9 repelling beads joined by 10 springs

Classical beads a to i move in three dimensions. Each of the springs ab, bc, be, bi, cd, cf, de, dg, dh, ef has the energy r²/2, and each of the 36 pairs of beads adds 1/r, r being their distance. Springs can cross. Enclose the lowest energy E₀.

Bounds are rounded outwards (lower ones down, upper ones up), the best c down, and energies in other dimensions up. Unless stated otherwise, gaps come from the printed bounds.

For any w > 0, 1/r ≥ m(w) − wr²/2 with m = (3/2)w^(1/3), and equality at w = 1/r³. Giving each pair a weight w leaves Σ m(w) plus a quadratic form in the positions, with the matrix Ω = L − L(w), where L is the springs' graph Laplacian and L(w) that of the weights. So Ω ⪰ 0 proves E₀ ≥ Σ m(w).

Equal weights. The degrees are 1, 4, 3, 4, 3, 2, 1, 1, 1, and det(λ − L) = λ(λ − 1)³(λ − 3)²(λ − 6)(λ² − 5λ + 2). Its lowest nonzero root, 0.4384, must cover the eigenvalue 9w of L(w), so w = 0.04871 (rounded down) and E₀ ≥ 19.72.

Paths. There are 10, 14, 8, 4 pairs at graph distances D = 1, 2, 3, 4. Try w = c/D³. By Cauchy–Schwarz a pair's r² is at most D times the sum of r² along a shortest path, so it loads each spring there by c/D², shared equally among such paths. The loads, divided by c, are
bc be cd de: 1 + (10/3)/4 + 3/9 + 2/16 = 2.2917
ab bi dg dh: 1 + 3/4 + 2/9 + 2/16 = 2.0972
cf ef: 1 + (4/3)/4 + 2/9 = 1.5556
Loads up to 1 keep Ω ⪰ 0, so c ≈ 0.4364. The unrounded c gives m ≈ 1.1377, 0.5689, 0.3792, 0.2844 and E₀ ≥ 23.51. Testing Ω directly allows c = 0.5037, for 24.66.

Free weights. E is convex in the Gram matrix of the beads, so its minimum in 8 dimensions is easy to find, and its unrounded distances give the best w, here rounded down.
pairs | D | r | w | m | r in 3D
ab bi dg dh | 1 | 1.325 | 0.429 | 1.1313 | 1.32–1.33
bc be cd de | 1 | 1.411 | 0.355 | 1.0621 | 1.41–1.42
cf ef | 1 | 1.156 | 0.647 | 1.2974 | 1.15
ac ae cg ch ci eg eh ei | 2 | 2.508 | 0.0633 | 0.5978 | 2.33–2.69
ai gh | 2 | 1.775 | 0.178 | 0.8438 | 1.75
bd | 2 | 2.450 | 0.0679 | 0.6119 | 2.46
bf df | 2 | 1.878 | 0.15 | 0.7970 | 1.88
ce | 2 | 1.130 | 0.693 | 1.3274 | 1.11
ad bg bh di | 3 | 3.516 | 0.023 | 0.4266 | 3.46–3.61
af fg fh fi | 3 | 2.901 | 0.0409 | 0.5168 | 2.80–3.03
ag ah gi hi | 4 | 4.507 | 0.0109 | 0.3326 | 4.42–4.86
Ω has the diagonal 0.181, 2.168, 0.697, 2.168, 0.697, 0.242, 0.181, 0.181, 0.181, and exact elimination finds only the positive pivots 0.181, 0.364, 0.130, 0.335, 0.007, 0.002, 0.002, 0.0007. So E₀ ≥ 26.475. Weights of 14 digits (<0.01 s) give 26.492, and with the best of 150 descents in 3D,
26.492 ≤ E₀ ≤ 26.524.

Relative to the upper bound, the gap is 26% with equal weights, 11% with paths, 7.0% with the best c and 0.12% with free weights. The relaxed optimum spans 5 dimensions (numerically), with Σx² = 21.7, 2.58, 1.58, 1.58, 0.638 along its principal axes. The trial has Σx² = 22.2, 3.18, 3.02. Of the gap, from unrounded values, 0.2% is the quadratic form Ω, and the tangents lose 99.8%, led by the rows of ac (76.6%), af (10.4%) and ag (7.0%). The best energies found in 1D (30.274) and in 2D (26.990) obey the same bound.